The spin of six strongly repelling electrons on a seven-site cluster with 13 bonds

The seven sites have one orbital each, and the 13 bonds are 1–2–…–7, 1–4, 1–5, 2–5, 2–6, 2–7, 3–6 and 3–7. The Hamiltonian is H = −Σ tᵢⱼhᵢⱼ + U Σ nᵢ↑nᵢ↓, where hᵢⱼ = Σσ (c†ᵢσ cⱼσ + h.c.) hops along a bond. The hopping tᵢⱼ is −0.5 on 2–5, and −1 on the other bonds.

This finite Hubbard model holds six electrons, and E(S) is its lowest energy with total spin S. Which spin does the ground state have at large U, and from which U on can that be proved?

Each U that suffices for the proof is rounded up, as are bounds marked ≤, and any U up to which a trial state wins is rounded down. Ratios and percentages come from the printed numbers.

The one-electron levels are −2.10315, −1.77155, −1.12267, −0.24311, 0.09009, 1.49181 and 3.65859. The fully polarized state fills the lowest six, for an energy of −3.6586 at any U. There is one hole, and the product of the matrix elements −t is positive around every loop, so Nagaoka's theorem puts that state among the lowest at U = ∞. Let T be the hopping, P project on states with no doubly occupied site, and Q = 1 − P. At U = ∞ only PTP is left.

S | multiplets in P | in Q | lowest of T | lowest of PTP
0 | 35 | 455 | −9.9947 | −3.2750
1 | 63 | 525 | −9.1152 | −3.3956
2 | 35 | 105 | −7.2535 | −3.5262
3 | 7 | 0 | −3.6586 | −3.6586

The septet wins at U = ∞, and since that state feels no repulsion, its energy E* ≈ −3.6586 is an upper bound at every U. For another spin, let γ be the height of PTP above E*, and κ the depth of T below E*, so that Q(H − E*)Q ≥ U − κ. With B = QTP, the Schur complement shows that this spin lies above E* once U > κ + ‖B(PTP − E*)⁻¹B†‖, and more crudely once U > κ + ‖B‖²/γ. For S = 1 the crude value is about 5.4566 + 21.85/0.2630. Keeping all of QHQ gives the exact U at which the spin passes E*. Each value is rounded up and verified (0.4 s in all), and covers every larger U.

S | κ | γ | ‖B‖² | U that suffices: crude | with the resolvent | with all of QHQ
0 | 6.3361 | 0.3836 | 24.74 | 70.9 | 35.4 | 28.3
1 | 5.4566 | 0.2630 | 21.85 | 88.6 | 38.8 | 32.6
2 | 3.5949 | 0.1324 | 15.11 | 118 | 36.4 | 32.2

So the ground state is a septet for every U ≥ 32.6. The crude test asks for 3.6 times that, and the resolvent for 1.19 times. The limit is set by S = 1, although S = 2 comes closer at U = ∞. Trial states show where full polarization fails. Moving the top electron to the lowest orbital with its spin reversed gains 3.5950, and costs U times the double occupancy Σ⟨nᵢ↑⟩⟨nᵢ↓⟩ = 0.6514×0.0694 + 0.7675×0.1269 + 0.7614×0.2951 + 0.6969×0.3045 + 0.6946×0.1251 + 0.7451×0.0771 + 0.6831×0.0019 ≈ 0.725. A Gutzwiller factor g on the doubly occupied amplitudes trades one for the other.

g | ⟨T⟩ − E* ≤ | double occupancy ≤ | beats E* for U <
1 | −3.5949 | 0.72515 | 4.95
0.7 | −3.4218 | 0.56385 | 6.06
0.5 | −2.9306 | 0.39744 | 7.37
0.3 | −1.8486 | 0.19189 | 9.63
0.2 | −1.0419 | 0.09546 | 10.91
0.1 | −0.1146 | 0.02571 | 4.45
0.05 | 0.3591 | 0.00656 | never

The best state with one reversed spin beats E* up to U = 32.1, and one with S = 1 up to 32.5. The threshold for full polarization therefore lies between 32.5 and 32.6. The table's best Gutzwiller state gets to 33% of the latter. Uncertified values of E(S) − E*, for the spins that depend on U, are:

U | S = 0 | S = 1 | S = 2
1 | −5.092 | −4.419 | −2.912
2 | −4.082 | −3.552 | −2.327
5 | −2.196 | −1.861 | −1.193
10 | −0.934 | −0.759 | −0.505
20 | −0.195 | −0.194 | −0.137
50 | 0.182 | 0.098 | 0.050
100 | 0.287 | 0.183 | 0.092

Other electron numbers N < 7 go the same way.

N | E* | other S | κ | γ | ‖B‖² | U with the resolvent | with all of QHQ
2 | −3.8747 (S = 1) | 0 | 0.3316 | 0.2664 | 14.63 | 6.83 | 2.63
3 | −4.9974 (S = 3/2) | 1/2 | 0.9805 | 0.3193 | 15.97 | 13.6 | 9.26
4 | −5.2593 (S = 1) | 0 | 2.4901 | 0.1522 | 22.83 | 44.3 | 38.8
4 | the same | 2 | −0.0188 | 0.0188 | 0.00 | 0 | 0
5 | −5.4288 (S = 1/2) | 3/2 | 1.9148 | 0.0710 | 16.69 | 68.1 | 64
5 | the same | 5/2 | −0.2784 | 0.2784 | 0.00 | 0 | 0